Extinction rate of an epidemic with temporary immunity

Each site of an infinite chain is empty (0) or holds a particle (infected, I, or recovered and immune, R). Strings of adjacent sites change as follows:
I → R at rate 1
R → 0 at rate 1
I0 → II and 0I → II at rate 2 each
Bound the gap α above the empty state: the supremum of the rates at which the mean particle number decays exponentially from every finite start.

Bounds are rounded outwards (lower ones down, upper ones up). The percentage width comes from the printed bounds.

Let [w] count the occurrences of a pattern w, with * for any site, and let a prime denote the expected rate of change. Empty sites can be eliminated, as in [I0] = [I] − [II] − [IR]. Then
[I]′ = 3[I] − 4[II] − 2[IR] − 2[RI]
[R]′ = [I] − [R]
[II]′ = 4[I] − 6[II] − 2[IR] − 2[RI] + 4[I*I] − 4[III] − 4[IRI]
[IR]′ = [II] − 2[IR] + 2[I*R] − 2[IIR] − 2[IRR]
[RI]′ = [II] − 2[RI] + 2[R*I] − 2[RII] − 2[RRI]

Lower bounds. These equations need not close. It is enough to find a combination F, at least a multiple of the particle number, with F′ ≤ −γF in every finite configuration; then α ≥ γ.
- F = 50[I] + [R] has F′ = 151[I] − [R] − 200[II] − 100[IR] − 100[RI]. On the configurations I, R, II, IR, RI, RR, −F′/F is −3.02, 1.00, −1.02, −0.98, −0.98, 1.00. In general −F′ + 3.02F = 4.02[R] + 200[II] + 100[IR] + 100[RI] ≥ 0, which does not show decay.
- F = 50[I] + [R] − 38[II] − 13[IR] − 13[RI] = 12[I] + [R] + 13[0I] + 25[I0] + 12[IR] has F′ = −[I] − [R] + 2[II] + 2[IR] + 2[RI] − 152[I*I] − 26[I*R] + 152[III] + 26[IIR] + 152[IRI] + 26[IRR] − 26[R*I] + 26[RII] + 26[RRI]. On the configurations I, R, II, IR, RI, RR, −F′/F is 0.02, 1.00, 0, 0, 0, 1.00. In general −F′ + 0.09F = 0.25[R] + 3.17[0I] + 0.84[0R] + 2.33[I0] + 0.08[II] + 0.84[RR] + 152[I0I] + 26[I0R] + 26[R0I] ≥ 0, which does not show decay.

Upper bounds. Ending the process once its particles span more than 2 sites only speeds the decay. The shapes I, R, II, IR, RI, RR then have the generator G = [[−5,1,4,0,0,0], [0,−1,0,0,0,0], [0,0,−6,1,1,0], [1,0,0,−4,0,1], [1,0,0,0,−4,1], [0,2,0,0,0,−2]]. The vector f = (2, 4, 1, 3, 3, 8) has −Gf = (2, 4, 0, 2, 2, 8) ≤ 1.00f, so α ≤ 1.00. Widths 1, 2, 3, 5, 7 with f optimized give 1.00, 1.00, 1.00, 0.802, 0.521 (the last in 2 s).

An F with F′ ≥ −γF likewise gives α ≤ γ. Linear programs over the patterns up to each length, verified in integers, give:
length | α ≥ | α ≤ | seconds
1 | fails (≈ −3.0) | 1.00 | 0.2
2 | fails (≈ −0.0010) | 0.645 | 0.2
3 | 0.123 | 0.472 | 0.2
4 | 0.156 | 0.384 | 0.6
5 | 0.169 | 0.331 | 5

So 0.169 ≤ α ≤ 0.331, a width of 49% of the upper bound. Of the lengths tried, 3 is the first to prove exponential extinction.